Hydrogen in a spherical cavity with a harmonic potential: Temple and Lehmann bounds

In atomic units, H = −½∇² − 1/r + 0.125r² acts in the 3D continuum region r < 3, with ψ = 0 at r = 3. Enclose E, the lowest level with ℓ = 0. Levels are counted within that sector.

Bounds, including intermediate ones, are rounded outwards (lower ones down, upper ones up). Gaps and percentages come from the printed numbers.

If E < ρ ≤ E₂, the second level, then (H − E)(H − ρ) ≥ 0. That gives Temple's E ≥ ⟨H⟩ − variance/(ρ − ⟨H⟩) whenever ⟨H⟩ < ρ. The term 0.125r² is at least 0. Removing the wall at r = 3 lowers every level, to the Coulomb level n = 2, so E₂ ≥ −1²/(2·2²) = −0.1250. A share 0.48 of the kinetic energy holds −1/r above its level n = 1, −0.5/0.48. The other 0.52 sees the empty cavity, whose second level exceeds 2.193, so E₂ ≥ 0.52·2.193 − 0.5/0.48 ≥ 0.09869. The tangent 1/r ≤ (1/8)/r² + 2 turns the empty cavity's Bessel order 1/2 into 0. That function's second positive zero exceeds 5.52, so E₂ ≥ 5.52²/18 − 2 = −0.3072. For a higher floor, a polynomial with one node whose local energy Hψ/ψ is proved to exceed 1.49 shows that E₂ does too. Rounding down, take ρ = 1.4.

Put r = 3x and write the radial function as f(x). On 0 < x < 1,
  Hf = [−4x f″ − 8f′ − (24 − 81x³)f]/(72x).
The measure is x² dx, and f needs f(1) = 0. The first three basis functions are
  f₁ = 1 − x,  Hf₁ = −(2/9)/x + 1/3 + (9/8)x² − (9/8)x³
  f₂ = x − x²,  Hf₂ = −(1/9)/x + (1/3)x + (9/8)x³ − (9/8)x⁴
  f₃ = x² − x³,  Hf₃ = −1/3 + (1/3)x + (1/3)x² + (9/8)x⁴ − (9/8)x⁵
i, j | ⟨fᵢ, fⱼ⟩ | ⟨fᵢ, Hfⱼ⟩ | ⟨Hfᵢ, Hfⱼ⟩
1, 1 | 1/30 | 11/7560 | 2521/145152
1, 2 | 1/60 | 293/60480 | 1553/96768
2, 2 | 1/105 | 191/30240 | 34913/1995840
1, 3 | 1/105 | 1/224 | 26377/1995840
2, 3 | 1/168 | 37/6720 | 19391/1140480
3, 3 | 1/252 | 1/198 | 65735/3459456

Alone, f₁ has ⟨H⟩ = 11/252 ≈ 0.0437 and variance 0.5191. Subtracting 0.5191/1.356 ≈ 0.3828 gives E ≥ −0.340.
The 2×2 secular equation 48384ε² − 76704ε − 17411 = 0 has roots −0.20140 and 1.7868 (rounded up), so E ≤ −0.20140. Lehmann's vector, which maximizes the Temple bound, is near
  f = 2f₁ − f₂ = 2 − 3x + x²,
  Hf = −(1/3)/x + 2/3 − (1/3)x + (9/4)x² − (27/8)x³ + (9/8)x⁴,
with ⟨H⟩ = −73/768 ≈ −0.095 and variance 0.2898. Subtracting 0.2898/1.495 ≈ 0.194 gives E ≥ −0.289.
The 3×3 secular equation 152064ε³ − 934656ε² + 889564ε + 266927 = 0 has roots −0.23816, 1.5130 and 4.8718 (rounded up), so E ≤ −0.23816. Lehmann's vector is near
  f = 11f₁ − 20f₂ + 10f₃ = 11 − 31x + 30x² − 10x³,
  Hf = −(2/9)/x + 1/3 − (10/3)x + (377/24)x² − (279/8)x³ + (135/4)x⁴ − (45/4)x⁵,
with ⟨H⟩ = −11999/51612 ≈ −0.2325 and variance 0.01674. Subtracting 0.01674/1.633 ≈ 0.0103 gives E ≥ −0.2428.

More polynomials close the gap, which is given relative to Δ = E₂ − E ≈ 1.74:
functions | Ritz upper | Temple with Ritz's vector | Lehmann lower | gap/Δ | seconds
1 | 0.05 | −0.34 | −0.34 | 0.22 | 0.001
2 | −0.201 | −0.356 | −0.287 | 0.049 | 0.003
3 | −0.2381 | −0.2451 | −0.2422 | 0.0024 | 0.003
4 | −0.238803 | −0.238886 | −0.238837 | 2.0e-5 | 0.005
6 | −0.2388052 | −0.2388157 | −0.2388100 | 2.8e-6 | 0.008
8 | −0.2388054648 | −0.2388054684 | −0.2388054662 | 8.0e-10 | 0.01

The lower bound that each floor gives, with three functions:
floor | ρ | Lehmann
free atom | −0.125 | −0.32505
shared kinetic energy | 0.09869 | −0.26698
inverse-square tangent | −0.3072 | no bound
local energy | 1.49 | −0.24101
At ρ = 1.4, raising the lower bound from −0.2422 to −0.2388054662 closes 83% of the 3-function gap.

Local-energy bounds on the lowest level at four values of ℓ:
ℓ | lower | upper
0 | −0.2389 | −0.2388
1 | 0.8423 | 0.8424
2 | 1.7507 | 1.7508
3 | 2.7277 | 2.7278
So E lies below every level of ℓ = 1, 2 and 3.